Testing twelve moments of five fermion modes

The c are fermion operators, and n = c†c. Does any state have these means?
  (a) ⟨n₁⟩ = 0.6, ⟨n₂⟩ = 0.55, ⟨n₃⟩ = 0.15, ⟨n₄⟩ = 0.6, ⟨n₅⟩ = 0.7, ⟨n₁n₃⟩ = 0.15, ⟨n₁n₄⟩ = 0.45, ⟨n₂n₅⟩ = 0.45, ⟨c†₃c₄⟩ = −0.1, ⟨n₁c†₃c₄⟩ = 0.2, ⟨c†₁c†₃c₅c₂⟩ = −0.2, ⟨c†₁c†₄c₅c₂⟩ = 0.1
  (b) ⟨n₁⟩ = 0.5, ⟨n₂⟩ = 0.58, ⟨n₃⟩ = 0.48, ⟨n₄⟩ = 0.72, ⟨n₅⟩ = 0.52, ⟨n₁n₃⟩ = 0.16, ⟨n₁n₄⟩ = 0.42, ⟨n₂n₅⟩ = 0.28, ⟨c†₃c₄⟩ = −0.06, ⟨n₁c†₃c₄⟩ = 0.04, ⟨c†₁c†₃c₅c₂⟩ = 0.12, ⟨c†₁c†₄c₅c₂⟩ = −0.1
  (c) ⟨n₁⟩ = 0.4, ⟨n₂⟩ = 0.7, ⟨n₃⟩ = 0.55, ⟨n₄⟩ = 0.3, ⟨n₅⟩ = 0.25, ⟨n₁n₃⟩ = 0.05, ⟨n₁n₄⟩ = 0.05, ⟨n₂n₅⟩ = 0.1, ⟨c†₃c₄⟩ = −0.2, ⟨n₁c†₃c₄⟩ = −0.05, ⟨c†₁c†₃c₅c₂⟩ = −0.1, ⟨c†₁c†₄c₅c₂⟩ = 0.1
  (d) ⟨n₁⟩ = 0.42, ⟨n₂⟩ = 0.06, ⟨n₃⟩ = 0.54, ⟨n₄⟩ = 0.44, ⟨n₅⟩ = 0.54, ⟨n₁n₃⟩ = 0.32, ⟨n₁n₄⟩ = 0.08, ⟨n₂n₅⟩ = 0.02, ⟨c†₃c₄⟩ = 0.38, ⟨n₁c†₃c₄⟩ = 0.16, ⟨c†₁c†₃c₅c₂⟩ = 0.08, ⟨c†₁c†₄c₅c₂⟩ = 0.24

(a) For A = x₁·c†₁c†₃ + x₂·c†₁c†₄ + x₃·c†₂c†₅ with real x, every state has ⟨A†A⟩ = xᵀMx ≥ 0 (the Q condition). Here Mᵢⱼ is the real part of ⟨Oᵢ†Oⱼ⟩, for the operators O in A. The given means are real, so the adjoint of each operator has the same mean:
  M₁₁ = 1 − ⟨n₁⟩ − ⟨n₃⟩ + ⟨n₁n₃⟩; M₁₂ = −⟨c†₃c₄⟩ + ⟨n₁c†₃c₄⟩; M₁₃ = ⟨c†₁c†₃c₅c₂⟩
  M₂₂ = 1 − ⟨n₁⟩ − ⟨n₄⟩ + ⟨n₁n₄⟩; M₂₃ = ⟨c†₁c†₄c₅c₂⟩
  M₃₃ = 1 − ⟨n₂⟩ − ⟨n₅⟩ + ⟨n₂n₅⟩
With the given numbers, M = [[0.4, 0.3, −0.2], [0.3, 0.25, 0.1], [−0.2, 0.1, 0.2]]. No principal 2 × 2 minor is negative. Completing squares,
  20xᵀMx = (−2x₁ + x₂ + 2x₃)² + 4(x₁ + 2x₂)² − 12x₂².

The squared forms are independent, so a negative coefficient makes xᵀMx negative for some x, and no state has these means. For example, A = c†₁c†₃ − c†₁c†₄ + c†₂c†₅ demands 3 − 2⟨n₁⟩ − ⟨n₂⟩ − ⟨n₃⟩ − ⟨n₄⟩ − ⟨n₅⟩ + 2⟨c†₃c₄⟩ + ⟨n₁n₃⟩ + ⟨n₁n₄⟩ + ⟨n₂n₅⟩ − 2⟨n₁c†₃c₄⟩ + 2⟨c†₁c†₃c₅c₂⟩ − 2⟨c†₁c†₄c₅c₂⟩ ≥ 0, but 3 − 2·0.6 − 0.55 − 0.15 − 0.6 − 0.7 + 2·(−0.1) + 0.15 + 0.45 + 0.45 − 2·0.2 + 2·(−0.2) − 2·0.1 = −0.35.

(b) With the given numbers, M = [[0.18, 0.1, 0.12], [0.1, 0.2, −0.1], [0.12, −0.1, 0.18]]. Completing squares,
  50xᵀMx = (5/2)(x₁ + 2x₂ − x₃)² + (1/26)(13x₁ + 17x₃)² − (60/13)x₃².

No state has these means: A = c†₁c†₃ − c†₁c†₄ − c†₂c†₅ demands 3 − 2⟨n₁⟩ − ⟨n₂⟩ − ⟨n₃⟩ − ⟨n₄⟩ − ⟨n₅⟩ + 2⟨c†₃c₄⟩ + ⟨n₁n₃⟩ + ⟨n₁n₄⟩ + ⟨n₂n₅⟩ − 2⟨n₁c†₃c₄⟩ − 2⟨c†₁c†₃c₅c₂⟩ + 2⟨c†₁c†₄c₅c₂⟩ ≥ 0, but 3 − 2·0.5 − 0.58 − 0.48 − 0.72 − 0.52 + 2·(−0.06) + 0.16 + 0.42 + 0.28 − 2·0.04 − 2·0.12 + 2·(−0.1) = −0.08.

(c) With the given numbers, M = [[0.1, 0.15, −0.1], [0.15, 0.35, 0.1], [−0.1, 0.1, 0.15]]. Completing squares,
  20xᵀMx = (1/2)(2x₁ + 3x₂ − 2x₃)² + (5/2)(x₂ + 2x₃)² − 9x₃².

No state has these means: A = c†₁c†₃ − c†₁c†₄ + c†₂c†₅ demands 3 − 2⟨n₁⟩ − ⟨n₂⟩ − ⟨n₃⟩ − ⟨n₄⟩ − ⟨n₅⟩ + 2⟨c†₃c₄⟩ + ⟨n₁n₃⟩ + ⟨n₁n₄⟩ + ⟨n₂n₅⟩ − 2⟨n₁c†₃c₄⟩ + 2⟨c†₁c†₃c₅c₂⟩ − 2⟨c†₁c†₄c₅c₂⟩ ≥ 0, but 3 − 2·0.4 − 0.7 − 0.55 − 0.3 − 0.25 + 2·(−0.2) + 0.05 + 0.05 + 0.1 − 2·(−0.05) + 2·(−0.1) − 2·0.1 = −0.1.

(d) With the given numbers, M = [[0.36, −0.22, 0.08], [−0.22, 0.22, 0.24], [0.08, 0.24, 0.42]]. Completing squares,
  50xᵀMx = (1/11)(−11x₁ + 11x₂ + 12x₃)² + (1/7)(7x₁ + 16x₃)² − (2207/77)x₃².

No state has these means: A = c†₁c†₃ + c†₁c†₄ − c†₂c†₅ demands 3 − 2⟨n₁⟩ − ⟨n₂⟩ − ⟨n₃⟩ − ⟨n₄⟩ − ⟨n₅⟩ − 2⟨c†₃c₄⟩ + ⟨n₁n₃⟩ + ⟨n₁n₄⟩ + ⟨n₂n₅⟩ + 2⟨n₁c†₃c₄⟩ − 2⟨c†₁c†₃c₅c₂⟩ − 2⟨c†₁c†₄c₅c₂⟩ ≥ 0, but 3 − 2·0.42 − 0.06 − 0.54 − 0.44 − 0.54 − 2·0.38 + 0.32 + 0.08 + 0.02 + 2·0.16 − 2·0.08 − 2·0.24 = −0.08.